The one-dimensional soft-Coulomb model of H₄

Four electrons on a continuous line repel by w(r) = 1/√(r² + 1), in atomic units. Fixed nuclei of charges 1, 1, 1 and 1 at x = −6, −2, 2 and 6 attract each with v(x) = −1/√((x + 6)² + 1) − 1/√((x + 2)² + 1) − 1/√((x − 2)² + 1) − 1/√((x − 6)² + 1). E is the lowest triplet, and E′ the second triplet. Nuclear repulsion is not included.

Bounds, including those on v, orbital energies and Onsager's cost, are rounded outwards (lower ones down, upper ones up). Gaps and the percentage recovered come from the printed numbers.

Cutting the line at ±16 with Neumann conditions can only lower E, and v ≥ −0.272 outside. With one, two, three or four electrons out there, their repulsion dropped and the rest bounded as below, the energy is at least −3.222 − 0.272 = −3.494, −2.440 − 2 × 0.272 = −2.984, −1.365 − 3 × 0.272 = −2.181 or −4 × 0.272 = −1.088. So a lower bound for |x| < 16 holds on the whole line, up to −3.494.

At the nuclei, v(2) = −1/√65 − 1/√17 − 1 − 1/√17 = −1.609 and v(6) = −1/√145 − 1/√65 − 1/√17 − 1 = −1.450. Inside the cuts, orbitals 1 to 5 have energies of at least −1.365, −1.277, −1.147, −1.100, −0.854. Dropping w gives E ≥ −2 × 1.365 − 1.277 − 1.147 = −5.154.

Onsager: w is positive definite, so the four electrons with countercharges 0.8, 0.9, 0.9 and 0.8 at −6, −2, 2 and 6 have energy ≥ 0, self-terms included. In place of their repulsion, v becomes −0.2/√((x + 6)² + 1) − 0.1/√((x + 2)² + 1) − 0.1/√((x − 2)² + 1) − 0.2/√((x − 6)² + 1), at a cost of ½(4 + 0.8² + 0.9² + 0.9² + 0.8²)w(0) + 2.25w(4) + 1.44w(8) + 0.64w(12) ≤ 4.228. The new levels inside the cuts give E ≥ −2 × 0.176 − 0.154 − 0.095 − 4.228 = −4.829, recovering 23% of w's effect (about 1.41).

A preliminary trial state gives E ≤ −3.72. Bazley's inequality w ≥ P[P(w + c)⁻¹P]⁻¹P − c holds for any projection P and shift c > 0. If P keeps the orbital products with energy under the cutoff −3.72 + 6c, all others stay at or above −3.72, and a finite matrix gives the bound. Projected singly, the pairs in the orbitals (1,1,2,3), even or odd under exchange, would trade means for harmonic means:
pair | number | ⟨w⟩ | 1/⟨1/(w + 0.02)⟩ − 0.02
(1,1) even | 1 | 0.484 | 0.353
(1,2) odd | 1.5 | 0.411 − 0.171 ≈ 0.240 | 0.206
(1,2) even | 0.5 | 0.411 + 0.171 ≈ 0.582 | 0.442
(1,3) odd | 1.5 | 0.262 − 0.044 ≈ 0.218 | 0.184
(1,3) even | 0.5 | 0.262 + 0.044 ≈ 0.306 | 0.200
(2,3) odd | 1 | 0.287 − 0.072 ≈ 0.215 | 0.158
First order is about −5.154 + 0.484 + 1.5 × 0.240 + 0.5 × 0.582 + 1.5 × 0.218 + 0.5 × 0.306 + 0.215 ≈ −3.324. The cutoff −3.6 keeps 402 triplets and gives −3.748. The best trial state's main configurations in the first eight orbitals have these uncertified weights.
orbitals | energy | in that matrix's lowest state | in the best trial state
(1,1,3,4) | −2 × 1.365 − 1.147 − 1.100 = −4.977 | 0.3359 | 0.3358
(1,1,2,3) | −2 × 1.365 − 1.277 − 1.147 = −5.154 | 0.2546 | 0.2503
(2,2,3,4) | −2 × 1.277 − 1.147 − 1.100 = −4.801 | 0.1316 | 0.1333
(1,2,2,4) | −1.365 − 2 × 1.277 − 1.100 = −5.019 | 0.0554 | 0.0548
(1,1,4,5) | −2 × 1.365 − 1.100 − 0.854 = −4.684 | 0.0352 | 0.0354
(1,2,3,3) | −1.365 − 1.277 − 2 × 1.147 = −4.936 | 0.0334 | 0.0324
(1,1,2,5) | −2 × 1.365 − 1.277 − 0.854 = −4.861 | 0.0287 | 0.0286
all others | – | 0.1252 | 0.1294

Rayleigh–Ritz with walls at ±16 gives upper bounds, and gaps are relative to w's effect, 1.41.
c | cutoff | Neumann states | lower | upper | gap | time
0.02 | −3.6 | 402 | −3.7479 | −3.7443 | 0.26% | 0.33 s
0.1 | −3.12 | 998 | −3.7465 | −3.7452 | 0.092% | 1.0 s
At the fixed cutoff −3.6, c = 0.001 gives −3.7481, c = 0.01 gives −3.7480, c = 0.02 gives −3.7479 and c = 0.022 gives −3.7479. Altogether −3.7465 ≤ E ≤ −3.7452.

The same method encloses the other state.
state | bound without w (inside the cuts) | main orbitals and weight | lower | upper | minus E
second triplet | −5.107 | (1,2,3,4), 49% | −3.7308 | −3.7291 | [0.0144, 0.0174]

Moving the four nuclei gives:
spacings | nuclear repulsion | that plus E | E′ − E
3, 3, 3 | 3w(3) + 2w(6) + w(9) = 1.3879 | [−2.7279, −2.7220] | [0.0477, 0.0611]
3.5, 3.5, 3.5 | 3w(3.5) + 2w(7) + w(10.5) = 1.2018 | [−2.7043, −2.7005] | [0.0264, 0.0354]
4, 4, 4 | 3w(4) + 2w(8) + w(12) = 1.05872 | [−2.6878, −2.6864] | [0.0144, 0.0174]
4.5, 4.5, 4.5 | 3w(4.5) + 2w(9) + w(13.5) = 0.9455 | [−2.6805, −2.6791] | [0.0057, 0.0094]
5.5, 5.5, 5.5 | 3w(5.5) + 2w(11) + w(16.5) = 0.7782 | [−2.67678, −2.67617] | [0.00071, 0.00218]
The total rises at each step outwards.